Raising a lower bound a few operators at a time: 5 electrons in 4 orbitals of BeAs at 1.72 Å

BeAs, with its nuclei 1.72 Å apart along z. We keep 5 electrons in 4 localized ROHF/def2-TZVP orbitals of the doublet, and freeze the other 32. Filled in the mean field: 1 = sp(As), 2 = πx(Be–As). Half filled: 3 = πy(Be–As). Empty: 4 = πx*(Be–As).

Let a_p and b_p remove an up and a down electron from orbital p, and E_pq = a_p†a_q + b_p†b_q. Then H = Σ h_pq E_pq + ½ Σ (pq|rs) (E_pq E_rs − δ_qr E_ps) is defined by these rounded integrals, with h_pq = h_qp and (pq|rs) = (qp|rs) = (rs|pq). Any others are set to zero. That can drop small repulsion integrals, apart from their mean field, which we add to h. With that and the rounding, this H is only a model of the active space. Energies are in millihartree.
h11 = −1827, h22 = −1534, h33 = −1556, h44 = −1162, h24 = 179
(11|11) = 452, (11|22) = 315, (11|33) = 324, (11|44) = 272, (22|22) = 342, (22|33) = 313, (22|44) = 303, (33|33) = 354, (33|44) = 281, (44|44) = 323
(12|12) = 34, (13|13) = 37, (14|14) = 36, (23|23) = 17, (24|24) = 68, (34|34) = 7
(11|24) = −79, (22|24) = −27, (33|24) = −26, (44|24) = 21
(12|14) = −29, (23|34) = −4

E₀ is the lowest energy of this finite-basis H for 5 electrons with total spin 1/2. ⟨H⟩ is linear in the moments γ_pq = ⟨E_pq⟩ and Γ(pq|rs) = ⟨E_pq E_rs⟩ − δ_qr γ_ps, the spin-free one- and two-electron reduced density matrices (RDMs). As H is real, we can take the state to be real, with γ_pq = γ_qp and Γ(pq|rs) = Γ(rs|pq) = Γ(qp|sr). Minimizing ⟨H⟩ over all values of the moments that meet a chosen set of necessary conditions is a semidefinite program, and gives a lower bound (the variational 2-RDM method, or bootstrap).

Our operators are the excitations E_pq, the triplet excitations M_pq = √6 b_p†a_q, the singlet pairs S_pq = b_q a_p + b_p a_q, the triplet pairs T_pq = √6 a_q a_p, the hole pairs S† and T†, and c_p = √2 a_p and c†. The square roots only clear fractions. Averaging a state over all directions of its spin leaves γ and Γ unchanged, so we always do so, for trial states too. Then γ and Γ determine the averages of our operators' products. Normal ordering gives
⟨E_pq†E_rs⟩ = δ_pr γ_qs + Γ(qp|rs)
⟨M_pq†M_rs⟩ = 3δ_pr γ_qs − Γ(qp|rs) − 2Γ(qs|rp)
⟨S_pq†S_rs⟩ = Γ(pr|qs) + Γ(ps|qr)
⟨T_pq†T_rs⟩ = Γ(pr|qs) − Γ(ps|qr)
For holes, add 2δ_pq w_rs + 2δ_rs w_pq − δ_ps w_rq − δ_rq w_ps to each Γ(pq|rs), where w = δ − γ.

The N-representability conditions that we impose are:
- Sum rules, two for the number of electrons and one for the total spin: R = Σ γ_pp − 5, R_pq = Σ_r Γ(pq|rr) − 4γ_pq and V = Σ Γ(pq|qp) + 4 are zero.
- Box bounds: 0 ≤ γ_pp ≤ 2, 0 ≤ Γ(pp|qq) ≤ 4, and any other γ is within ±1 and Γ within ±2.
- ⟨A†A⟩ ≥ 0 for each single operator A above.
- The square O†O has ⟨O†O⟩ ≥ 0 for every real combination O of the operators in a chosen basis, so that their moment matrix ⟨A†B⟩ is positive semidefinite. It has a block for each type of operator, and the constant 1 counts as type E. Complete blocks give the P (S, T), Q (S†, T†) and G (E, M) conditions.

This H is small enough to diagonalize, so we do that first. To make a trial state, we take the main kets of the exact lowest state, and optimize and round their amplitudes. This trial state, which we don't normalize, gives an upper bound. In its kets, pq creates the singlet pair a_p†b_q† + a_q†b_p†, pp creates a_p†b_p†, and a lone p creates a_p†.
ψ = 100|11 22 3⟩ − 14|11 44 3⟩ + 4|11 24 3⟩ + 3|11 23 4⟩ − 3|22 44 3⟩
Its energy is U ≈ −5082.724, and its correlation energy, counted from its first ket, is 10.7. The orbitals hold 2.00, 1.96, 1.00 and 0.04 electrons. By the gap we mean U minus the lower bound, and by a gain or loss a rise or fall of the lower bound. We also solve with complete blocks beforehand, and use that bound and E₀ to judge our progress and decide when to stop.

We start with the operators that come nearest to annihilating ψ, those whose ⟨A†A⟩ in ψ is under 0.2 times its average over all states with this number and spin:
Block E: E12, E13, E14, E21, E23, E24, E34, E44
Block M: all but M31, M32, M33, M41, M42 and M43
Block S: S14, S24, S33, S34, S44
Block S†: all but S34† and S44†
Block T: T14, T24, T34
Block T†: all but T34†
Block c: c4
Block c†: c1†, c2†
The bound is then −5302.0.

At each step we look for single operators or small groups that would rule out the current minimizer, and shortlist them, mainly by cheap estimates that use ψ. We try each candidate by solving again, and keep the one that raises the bound most per operator. Those that we show or work through are picked afterwards: the winner, and a sample that favours large gains and violations. Choices are made before rounding, and ties or very near ties are broken arbitrarily. Gains, losses and computed bounds follow from the rounded gaps, so a very small gain or loss shows as zero. Moments, matrix entries, weights and other diagnostics are each rounded from unrounded values, so they can disagree in the last digits, or show as zero when small. Numbers are computed in floating point unless they are called proved. Proved bounds are rounded outwards, and the windows between them come from the printed numbers, as do percentages. By the minimizer we mean the optimal moments, taken near their analytic centre if they aren't unique.

The dual solution is a certificate: it writes ⟨H⟩ as the bound plus nonnegative terms, such as weighted squares. A term's slack is its value in ψ, so the slacks add up to the gap and show where the bound, or ψ, falls short. In a tight certificate, an operator's square can therefore have a large weight only if the operator nearly annihilates ψ. A certificate's split into squares isn't unique, so squares that we quote in different places can come from different splits.

Step 1. The gap is 219.3. We try 25 candidates.
Slack in each block or other part of the certificate, leaving out any that rounds to zero: box bounds 209, single operators 4, E 1, M 1, S 2, S† 2.
Terms with most slack, taking at most one from each block: 68(2 + Γ(24|24)) has 117; 36(2 + Γ(14|14)) has 70.
As a check, we then solve for each operator not yet in block E, with these gains: the constant → 6.0; E11 → 6.0; E22 → 6.0; E31 → 0.0; E32 → 19.8; E33 → 6.0; E41 → 70.8; E42 → 123.4; E43 → 8.5.
And for each not yet in block M: M31 → 0.0; M32 → 7.2; M33 → 19.9; M41 → 70.8; M42 → 132.0; M43 → 3.3.
And for each not yet in block S: S11 → 69.1; S12 → 5.9; S13 → 0.0; S22 → 131.2; S23 → 19.8.
And for each not yet in block S†: S34† → 15.8; S44† → 189.6.
And for each not yet in block T: T12 → 5.9; T13 → 0.0; T23 → 7.3.
And for each not yet in block T†: T34† → 11.9.
And for each not yet in block c: c1 → 0.0; c2 → 5.9; c3 → 0.0.
And for each not yet in block c†: c3† → 0.0; c4† → 1.7.
The best of these is also the best of our candidates. We keep S44†, which puts a singlet pair into πx*(Be–As). To see why S22† and S44† go together, note that S22†|11 44 3⟩ = S44†|11 22 3⟩. These kets have amplitudes −14 and 100 in ψ, so they cancel in S22† + 0.14 S44†. Its square averages to 0 in ψ, against 0.077 for S22† alone. The new certificate has S44† in the square of S22† + 0.53 S11† + 0.35 S44† + 0.11 S33† + …, with weight 49, and its cross terms with S44† supply all of the coefficient 68 of Γ(24|24) in ⟨H⟩.

Step 2. The gap is 29.69. We try 22 candidates, and show 10.
Slack by part: box bounds 15.8, single operators 2.7, E 0.7, M 1.8, S 0.2, S† 7.5, T† 1.0.
(a) The minimizer has Γ(23|34) = 2 (0.03 in ψ; coefficient −8 in ⟨H⟩, counting every term with this moment), γ24 = 0.95 (0.04 in ψ; coefficient 358 in ⟨H⟩), γ22 = 0.95, γ44 = 0.07, Γ(23|32) = −0.95 and Γ(34|43) = −0.07. For O = E32 − E34,
⟨O†O⟩ = [γ22 + Γ(23|32)] + [γ44 + Γ(34|43)] − 2[γ24 + Γ(23|34)] = 0.00 + 0.00 − 5.90 = −5.90, against 0.86 in ψ.
Adding E32 would constrain Γ(23|34), whose box-bound term has slack 15.8. It gains 20.66.
(b) The minimizer has γ33 = 2.00 (1.00 in ψ) and γ24 = 0.95 (0.04 in ψ; coefficient 358 in ⟨H⟩). For A = T23† and B = T34†,
⟨A†A⟩ = 6 − 3γ22 − 3γ33 + Γ(22|33) − Γ(23|32) = 0
⟨A†B⟩ = 3γ24 + Γ(23|34) − Γ(24|33) = 4.14, ⟨B†B⟩ = 6 − 3γ33 − 3γ44 + Γ(33|44) − Γ(34|43) = 0.00
So O = A − B has ⟨O†O⟩ = −8.3, against 2.8 in ψ.
Adding T34† would constrain Γ(23|34), whose box-bound term has slack 15.8. It gains 15.83.
Gains from other candidates: the constant → 3.08; E11 → 3.08; E22 → 3.31; E43 → 4.67; M33 → 17.89; S22 → 12.37; S23 → 18.41; S34† → 14.03.
We keep E32, which moves an electron from πx(Be–As) to πy(Be–As).

If a square averages to −v at the minimizer, forcing it up to zero should raise the bound by about kv²/2, where k is its stiffness. A new operator often gains more than that, since it allows other squares too. One extra solve gives the stiffness of every square: 1/k = gᵀ(∇²Φ)⁻¹g, where g is the gradient of that average with respect to the independent moments, and Φ = −μ Σ log det is the interior-point solver's barrier, summed over the blocks and scalar inequalities, at the central path's point with μ = gap/200. These estimates can be a poor guide, so we leave them out at steps where box bounds account for much of the gap, and out of a step's table, or its set of worked examples, if that has an estimate far above the gap.

Step 3. The gap is 9.03. We try 11 candidates, and show 6.
Slack by part: single operators 1.1, E 1.1, M 1.5, S 0.2, S† 4.6, T† 0.5.
Terms with most slack: the square of S22† + 0.46 S11† + 0.28 S44† + 0.09 S33† + … with weight 60 has 4.0; the square of M34 + 0.03 M23 with weight 25 has 1.5.
(a) The minimizer has Γ(33|44) = 0.13 (0.04 in ψ). For A = M34 and B = M32,
⟨A†A⟩ = 3γ44 − 2Γ(33|44) − Γ(34|43) = 0.000
⟨A†B⟩ = 3γ24 − Γ(23|34) − 2Γ(24|33) = 0.199, ⟨B†B⟩ = 3γ22 − 2Γ(22|33) − Γ(23|32) = 2.77
So O = A − 0.1B has ⟨O†O⟩ = −0.012, against 0.087 in ψ.
Adding M32 would give the enlarged matrix the lowest eigenvalue −0.014, whose eigenvector's square has stiffness 62, which suggests a gain of 0.01. It gains 0.01.
(b) The minimizer has Γ(24|24) = −0.49 (−0.27 in ψ; coefficient 68 in ⟨H⟩), Γ(44|44) = 0.00 (0.04 in ψ) and Γ(22|22) = 1.85. For O = S44 + 0.2 S22,
⟨O†O⟩ = 2Γ(44|44) + 0.08Γ(22|22) + 0.8Γ(24|24) = 0.00 + 0.15 − 0.39 = −0.24, against 0.018 in ψ.
Adding S22 would give eigenvalue −0.26 and stiffness 34, so we expect 1.1. It gains 6.69.
(c) The minimizer has γ22 = 1.86, γ44 = 0.067, Γ(22|44) = 0.01 and Γ(24|42) = −0.01. For O = M24 − 0.3 M42,
⟨O†O⟩ = [3γ44 − 2Γ(22|44) − Γ(24|42)] + 0.09[3γ22 − 2Γ(22|44) − Γ(24|42)] + 1.8Γ(24|24) = 0.191 + 0.501 − 0.882 = −0.190, against 0.15 in ψ.
Adding M42 would give eigenvalue −0.20 and stiffness 39, so we expect 0.78. It gains 6.40.
Gains from other candidates: E42 → 4.38; S11 → 0.04; T34† → 0.05.
We keep S22, which takes a singlet pair from πx(Be–As). Note that S44|11 44 3⟩ = S22|11 22 3⟩. These kets have amplitudes −14 and 100 in ψ, so they cancel in S44 + 0.14 S22. Its square averages to 0.0036 in ψ, against 0.080 for S44 alone. The new certificate has S22 in the square of S44 + 0.15 S22 + …, with weight 80, and its cross terms with S22 supply 48 of the coefficient 68 of Γ(24|24) in ⟨H⟩.

Step 4. The gap is 2.341. We try 9 candidates, and show 8.
(a) The minimizer has Γ(23|34) = 0.15 (0.03 in ψ; coefficient −8 in ⟨H⟩) and Γ(24|24) = −0.290 (−0.274 in ψ; coefficient 68 in ⟨H⟩). For A = M24, B = M42 and C = M33,
⟨A†A⟩ = 3γ44 − 2Γ(22|44) − Γ(24|42) = 0.125
⟨A†B⟩ = −3Γ(24|24) = 0.87, ⟨B†B⟩ = 3γ22 − 2Γ(22|44) − Γ(24|42) = 5.83
⟨A†C⟩ = −2Γ(23|34) − Γ(24|33) = −0.34, ⟨B†C⟩ = −2Γ(23|34) − Γ(24|33) = −0.34, ⟨C†C⟩ = 3γ33 − 3Γ(33|33) = 2.96
So O = A − 0.14B + 0.1C has ⟨O†O⟩ = −0.033, against 0.015 in ψ.
Adding M33 and M42 would give eigenvalue −0.033 and stiffness 1700, so we expect 0.93. They gain 1.204, and separately they gain 0.017 and 0.160.
(b) The minimizer has Γ(14|14) = −0.117 (−0.06 in ψ; coefficient 36 in ⟨H⟩), Γ(24|24) = −0.290 (−0.274 in ψ; coefficient 68 in ⟨H⟩), Γ(11|11) = 1.99, Γ(12|12) = 0.02, Γ(22|22) = 1.94 and Γ(44|44) = 0.0433. For O = S44 + 0.15 S22 + 0.06 S11,
⟨O†O⟩ = 2Γ(44|44) + 0.045Γ(22|22) + 0.0072Γ(11|11) + 0.6Γ(24|24) + 0.24Γ(14|14) + 0.036Γ(12|12) = 0.0866 + 0.0873 + 0.0143 − 0.1740 − 0.0281 + 0.0007 = −0.0132, against 0.0046 in ψ.
Adding S11 would give eigenvalue −0.013 and stiffness 6200, so we expect 0.52. It gains 0.682.
Gains from other candidates: E41 → 0.060; E42 → 0.034; E43 → 0.023; M41 → 0.058; M42 → 0.160; S34† → 0.365.
We keep S11, which takes a singlet pair from sp(As).

Step 5. The gap is 1.659. We try 7 candidates, and show 5.
Slack by part: single operators 0.28, E 0.77, M 0.16, S 0.13, S† 0.32.
(a) The minimizer has Γ(23|34) = 0.17 (0.03 in ψ; coefficient −8 in ⟨H⟩) and Γ(23|32) = −1.001 (−0.980 in ψ; coefficient 17 in ⟨H⟩). For A = S23† and B = S34†,
⟨A†A⟩ = 2 − γ22 − γ33 + Γ(22|33) + Γ(23|32) = 0
⟨A†B⟩ = −γ24 + Γ(23|34) + Γ(24|33) = 0.17, ⟨B†B⟩ = 2 − γ33 − γ44 + Γ(33|44) + Γ(34|43) = 1.00
So O = A − 0.2B has ⟨O†O⟩ = −0.028, against 0.047 in ψ.
Adding S34† would give eigenvalue −0.029 and stiffness 2200, so we expect 0.93. It gains 0.472.
(b) The minimizer has Γ(23|34) = 0.17 (0.03 in ψ; coefficient −8 in ⟨H⟩) and Γ(24|24) = −0.292 (−0.274 in ψ; coefficient 68 in ⟨H⟩). For A = M24, B = M42 and C = M33,
⟨A†A⟩ = 3γ44 − 2Γ(22|44) − Γ(24|42) = 0.136
⟨A†B⟩ = −3Γ(24|24) = 0.87, ⟨B†B⟩ = 3γ22 − 2Γ(22|44) − Γ(24|42) = 5.84
⟨A†C⟩ = −2Γ(23|34) − Γ(24|33) = −0.39, ⟨B†C⟩ = −2Γ(23|34) − Γ(24|33) = −0.39, ⟨C†C⟩ = 3γ33 − 3Γ(33|33) = 2.99
So O = A − 0.14B + 0.1C has ⟨O†O⟩ = −0.030, against 0.015 in ψ.
Adding M33 and M42 would give eigenvalue −0.033 and stiffness 2900, so we expect 1.6. They gain 0.939, and separately they gain 0.008 and 0.008.
(c) The minimizer has Γ(23|34) = 0.173 (0.03 in ψ; coefficient −8 in ⟨H⟩), Γ(23|32) = −1.001 (−0.980 in ψ; coefficient 17 in ⟨H⟩), γ33 = 1.005 and Γ(34|43) = 0.00. For O = E23 − 0.2 E43,
⟨O†O⟩ = [γ33 + Γ(23|32)] + 0.04[γ33 + Γ(34|43)] − 0.4Γ(23|34) = 0.004 + 0.040 − 0.069 = −0.025, against 0.047 in ψ.
Adding E43 would give eigenvalue −0.025 and stiffness 570, so we expect 0.18. It gains 0.220.
Gains from other candidates: E41 → 0.020; M41 → 0.019.
We keep S34†, which puts a singlet pair into πy(Be–As) and πx*(Be–As). The new certificate has S34† in the square of S23† − 0.13 S34†, with weight 19, and its cross terms with S34† supply −4.7 of the coefficient −8 of Γ(23|34) in ⟨H⟩.

Step 6. The gap is 1.187. We try 9 candidates, and show 7.
Terms with most slack: the square of S23† − 0.13 S34† with weight 19 has 0.52; the square of E34 − 0.18 E32 + … with weight 8.9 has 0.28.
(a) The minimizer has Γ(24|24) = −0.2835 (−0.274 in ψ; coefficient 68 in ⟨H⟩), γ24 = 0.0552 (0.042 in ψ; coefficient 358 in ⟨H⟩), γ22 = 1.951, γ44 = 0.0463 and Γ(24|42) = −0.0019. For O = E24 + 0.15 E42 − 0.06,
⟨O†O⟩ = [γ44 + Γ(24|42)] + 0.0225[γ22 + Γ(24|42)] + 0.0036 + 0.3Γ(24|24) − 0.138γ24 = 0.04440 + 0.04385 + 0.00360 − 0.08505 − 0.00762 = −0.00082, against 0.00049 in ψ.
Adding the constant and E42 would give eigenvalue −0.0012 and stiffness 19000, so we expect 0.014. They gain 0.021, though neither helps alone.
(b) The minimizer has Γ(23|34) = 0.12 (0.03 in ψ; coefficient −8 in ⟨H⟩). For A = M24, B = M42 and C = M33,
⟨A†A⟩ = 3γ44 − 2Γ(22|44) − Γ(24|42) = 0.128
⟨A†B⟩ = −3Γ(24|24) = 0.851, ⟨B†B⟩ = 3γ22 − 2Γ(22|44) − Γ(24|42) = 5.84
⟨A†C⟩ = −2Γ(23|34) − Γ(24|33) = −0.30, ⟨B†C⟩ = −2Γ(23|34) − Γ(24|33) = −0.30, ⟨C†C⟩ = 3γ33 − 3Γ(33|33) = 2.98
So O = A − 0.14B + 0.1C has ⟨O†O⟩ = −0.018, against 0.015 in ψ.
Adding M33 and M42 would give eigenvalue −0.017 and stiffness 7900, so we expect 1.1. They gain 0.484, and separately they gain 0.062 and 0.015.
(c) The minimizer has Γ(11|44) = 0.088 (0.082 in ψ). For A = M14 and B = M41,
⟨A†A⟩ = 3γ44 − 2Γ(11|44) − Γ(14|41) = 0.0062
⟨A†B⟩ = −3Γ(14|14) = 0.219, ⟨B†B⟩ = 3γ11 − 2Γ(11|44) − Γ(14|41) = 5.86
So O = A − 0.04B has ⟨O†O⟩ = −0.0019, against 0.00060 in ψ.
Adding M41 would give eigenvalue −0.0023 and stiffness 12000, so we expect 0.032. It gains 0.031.
Gains from other candidates: E22 and E42 → 0.020; E41 → 0.025; M33 → 0.062; M42 → 0.015.
We keep M33 and M42. Note that M24|11 44 3⟩ = −M42|11 22 3⟩. These kets have amplitudes −14 and 100 in ψ, so they cancel in M24 − 0.14 M42. Its square averages to 0.0027 in ψ, against 0.12 for M24 alone. The new certificate has M42 in the square of M24 + 0.73 M44 + 0.17 M11 − 0.16 M42 + …, with weight 36, and its cross terms with M42 supply 34 of the coefficient 68 of Γ(24|24) in ⟨H⟩.

With 7 operators added, the bound is −5083.427 and the gap is 0.703. We stop here, because little is left to gain in this way.

To judge what completing one block would gain, we can add up kv²/2 over the negative eigenvectors that it would have at the last minimizer:
block | lowest eigenvalue | Σ kv²/2 | gain
E | −0.0018 | 0.18 | 0.146
M | −0.0053 | 0.20 | 0.159
S | 0 | 0 | 0.000
T | 0.0044 | 0 | 0.000
T† | 0 | 0 | 0.000
Completing every block, which gives all of P, Q and G, would leave a gap of 0.543. Adding the T1 and T2 conditions as well, ⟨O†O + OO†⟩ ≥ 0 for every cubic O, would leave 0.029.

To see which of the first 5 choices still matter, we take each out of the final basis in turn:
operators | gain when added | loss if removed now
S44† | 189.6 | 2.62
E32 | 20.66 | 0.000
S22 | 6.69 | 0.367
S11 | 0.682 | 0.428
S34† | 0.472 | 0.017

For a proof in whole numbers, we take the conditions that we chose, and leave out operators or split blocks wherever that loses little. We then search for whole numbers near their sum-of-squares certificate for 100⟨H⟩, by lattice reduction and simulated annealing, having found nothing good enough for 20⟨H⟩ or 40⟨H⟩. Each Gram matrix Z below is given by its lower triangle. It is positive semidefinite, since in Gaussian elimination every pivot is positive, and so Σ Z_AB ⟨A†B⟩ ≥ 0.

M12: 1333
M14: 666 336
M21: 394 194 119
Pivots: 1333, 3.2, 0.04

M24: 3956
M44: 2378 3379
M22: 260 −279 155
M42: −602 −442 −20 95
M33: 223 159 8 −35 13
Pivots: 3956, 1950, 41, 0.03, 0.08

S24: 8133
S44: 5243 6040
S22: 482 684 81
S33: 0 78 11 15
S11: 224 256 29 3 11
Pivots: 8133, 2660, 0.05, 13, 0.06

S11†: 10543
S33†: 922 1040
S22†: 1412 414 390
S24†: −1383 −200 −278 268
S44†: 644 97 113 −95 43
Pivots: 10543, 959, 113, 38, 0.02

S12†: 5556
S14†: −3207 3083
Pivots: 5556, 1232

S23†: 398
S34†: −24 2
Pivots: 398, 0.55

T12†: 2038
T14†: −973 481
Pivots: 2038, 16

Single squares, with |O|² = O†O: 3343|M11|² + 4475|S13†|² + 2109|T13†|²
Sum rules: −80429 R + 10854 R11 + 15956 R22 − 4776 R24 + 14962 R33 + 13454 R44 + 667 V
Subtract the averages of all these from 100⟨H⟩. For example, these coefficients of 100⟨H⟩ split as follows:
γ24: 35800 = 2904 (M) + 7954 (S†) + 5838 (T†) + 19104 (sum rules)
Γ(11|24): −15800 = −2664 (M) − 6414 (S†) − 1946 (T†) − 4776 (sum rules)
Γ(12|21): 3400 = −1452 (M) + 5556 (S†) − 2038 (T†) + 1334 (sum rules)
Γ(13|31): 3700 = 2366 (single squares) + 1334 (sum rules)
Γ(23|32): 1700 = −32 (M) + 398 (S†) + 1334 (sum rules)
Γ(24|24): 6800 = 3612 (M) + 2736 (S) + 452 (S†)
The remainder is −508209 − 71γ11 + 33Γ(22|44), which by the box bounds is at least −508351.
So E₀ ≥ −508351/100. The computed bound was −5083.427, so this shorter proof gives up 0.083.

With the trial state, we have proved −5083.510 ≤ E₀ ≤ −5082.724, a window of 0.786, or 7.3% of ψ's correlation energy. Our earlier diagonalization gave E₀ ≈ −5082.743, so the lower bound is off by 0.767 and the upper by 0.019.